Ground-state bootstrap of an anharmonic well in a magnetic field

A spinless particle of unit mass and charge moves in ℝ², with ħ = 1, in a uniform field B = 4 across the plane. H = ½(p − A)² + V, with A = ½B(−y, x) and
  V = 0.5(x² − 3)² + 0.1x + 0.5y² + 0.5x²y².
Bound the ground energy E₀ on both sides.

Bounds, including those on V and trial energies, are rounded outwards (lower ones down, upper ones up). Widths, growth factors and percentages come from the printed numbers, and keep two significant digits.

Expanded,
  H = 0.5p_x² + 0.5p_y² − 2xp_y + 2yp_x + 0.5x⁴ + 0.5x²y² − x² + 2.5y² + 0.1x + 4.5.
Means are averaged over the symmetry y → −y with complex conjugation. The equations of motion are
  i[H, x] = p_x + 2y
  i[H, y] = p_y − 2x
  i[H, p_x] = 2p_y − 2x³ − xy² + 2x − 0.1
  i[H, p_y] = −2p_x − x²y − 5y
and stationarity gives
  O = y: ⟨p_y⟩ − 2⟨x⟩ = 0
  O = p_x: 2⟨p_y⟩ − 2⟨x³⟩ − ⟨xy²⟩ + 2⟨x⟩ − 0.1 = 0
  O = xy: ⟨xp_y⟩ + ⟨yp_x⟩ − 2⟨x²⟩ + 2⟨y²⟩ = 0
  O = xp_x: ⟨p_x²⟩ + 2⟨xp_y⟩ + 2⟨yp_x⟩ − 2⟨x⁴⟩ − ⟨x²y²⟩ + 2⟨x²⟩ − 0.1⟨x⟩ = 0
  O = yp_y: ⟨p_y²⟩ − 2⟨xp_y⟩ − 2⟨yp_x⟩ − ⟨x²y²⟩ − 5⟨y²⟩ = 0
No operator lowers the ground energy, so ⟨O†[H, O]⟩ ≥ 0:
  O = x − iy: −⟨xp_y⟩ + ⟨yp_x⟩ + 2⟨x²⟩ + 2⟨y²⟩ + 1 ≥ 0
  O = p_x + ip_y: −2⟨p_x²⟩ − 2⟨p_y²⟩ + 2⟨x³p_y⟩ − ⟨x²yp_x⟩ + ⟨xy²p_y⟩ − 2⟨xp_y⟩ − 5⟨yp_x⟩ + 0.1⟨p_y⟩ + 3.5⟨x²⟩ + 0.5⟨y²⟩ + 1.5 ≥ 0
  O = p_x − ip_y: 2⟨p_x²⟩ + 2⟨p_y²⟩ − 2⟨x³p_y⟩ + ⟨x²yp_x⟩ − ⟨xy²p_y⟩ + 2⟨xp_y⟩ + 5⟨yp_x⟩ − 0.1⟨p_y⟩ + 3.5⟨x²⟩ + 0.5⟨y²⟩ + 1.5 ≥ 0
  O = p_x − ix: −⟨p_x²⟩ + 2⟨xp_y⟩ − 2⟨yp_x⟩ − 2⟨x⁴⟩ − ⟨x²y²⟩ + 5⟨x²⟩ + 0.5⟨y²⟩ − 0.1⟨x⟩ − 0.5 ≥ 0
  O = p_y − iy: −⟨p_y²⟩ + 2⟨xp_y⟩ − 2⟨yp_x⟩ − ⟨x²y²⟩ + 0.5⟨x²⟩ − 5⟨y²⟩ + 3 ≥ 0
Products of x and p are Weyl-ordered.

The lowest Landau level and V ≥ −0.174, which a sum of squares proves, give E₀ ≥ 1.826. With mixed moments, H equals 2 + v†Gv, where the positive pivots of G's Gaussian elimination show that it is a sum of squares:
  v = (p_y, ip_x, ixy, x², iy, x, 1), G = [0.5, −0.4817, 0.0033, 0, −1.09, −1, 0; −0.4817, 0.5, 0, −0.0482, 1, 0.9686, 0.145; 0.0033, 0, 0.5, −0.0053, 0, −0.0061, 0.0158; 0, −0.0482, −0.0053, 0.5, 0.0716, 0, −1.502; −1.09, 1, 0, 0.0716, 2.5, 2.173, −0.215; −1, 0.9686, −0.0061, 0, 2.173, 2.004, 0.00015; 0, 0.145, 0.0158, −1.502, −0.215, 0.00015, 4.5586], pivots ≈ 0.50, 0.036, 0.50, 0.44, 0.054, 0.0031, 0.047
So E₀ ≥ 2.

By themselves, squares O†O with O above weight 2 add nothing, since their leading terms can't cancel. They count in the rows that impose both ⟨O†O⟩ ≥ 0 and ⟨O†[H, O]⟩ ≥ 0. The weights are 1 for x and y and 2 for each momentum. The table has the least and greatest ⟨H⟩ that the constraints allow, for all O up to a weight, from exactly checked semidefinite duals. The width between them is relative to E₀ − min V ≈ 3.31.

constraints | free moments | lower | upper | width | seconds
squares only | 16 | 2.06 | none | — | 0.06
both, weight 2 | 13 | 2.06 | 5.23 | 0.96 | 0.09
both, weight 3 | 27 | 3.127 | 5.09 | 0.59 | 0.2
both, weight 4 | 43 | 3.14055139 | 3.46 | 0.097 | 1
both, weight 5 | 70 | 3.14055151 | 3.46 | 0.097 | 5
both, weight 6 | 99 | 3.14055151 | 3.46 | 0.097 | 27
both, weight 7 | 143 | 3.14055151 | 3.46 | 0.097 | 160

A trial state with 46 oscillator states a mode gives E₀ ≤ 3.14055152. With constraints left out at weight 5, and a looser tolerance that alone can cost up to 3×10⁻⁸, each bound's distance from the opposite end of the best interval, [3.14055151, 3.14055152], grows by the factor in brackets:

restriction | lower | upper
momenta appear in no product | 3.01 (×1.3×10⁷) | 5.18 (×6.4)
no product of two momenta | 3.14055094 (×58) | 3.47 (×1.0)
no O above weight 2 mixes variables | 3.14019 (×36000) | 4.17 (×3.2)
⟨O†[H, O]⟩ ≥ 0 only to weight 4, stationarity kept | 3.14055138 (×14) | 3.46 (×1.0)
⟨O†O⟩ only to weight 4 | 3.14055150 (×2.0) | 3.46 (×1.0)

With ⟨H⟩ at most the trial state's energy, the constraints bound other means, beside uncertified values.

mean of | certified at weight 5 | an optimum with squares only
L = xp_y − yp_x | [5.15012, 5.15013] | 5.29
x² + y² | [2.88750, 2.88751] | 3.13
x | [−1.59859, −1.59858] | −0.0082
x² − y² | [2.47562, 2.47563] | 2.87
(x² + y²)² | [9.67557, 9.67558] | not fixed

The trial states (x + iy)ᵐ exp(−(x² + y²)/4v) have energies
  m = 0: 0.25/v + 4.5 + 1.5v + 2v² ≤ 5.964 at v = 0.3
  m = 1: 0.5/v + 2.5 + 3v + 6v² ≤ 5.597 at v = 0.28
  m = 2: 0.75/v + 0.5 + 4.5v + 12v² ≤ 5.366 at v = 0.26
  m = 3: 1/v − 1.5 + 6v + 20v² ≤ 5.250 at v = 0.25
  m = 4: 1.25/v − 3.5 + 7.5v + 30v² ≤ 5.237 at v = 0.24
At B = 0, weight 5 and a trial state put the ground energy in [2.421607, 2.421708], so the diamagnetic shift is in [0.718843, 0.718945]. Keeping the zero-field state adds B²⟨x² + y²⟩/8 ≈ 5.66, which is 690% above the shift's upper bound. In other fields, at weight 5:

B | E₀ | ⟨xp_y − yp_x⟩
2 | [2.62, 2.94] | [2.391, 2.470]
6 | [3.83, 4.17] | [7.78, 7.99]
8 | [4.64, 4.97] | [10.64, 10.91]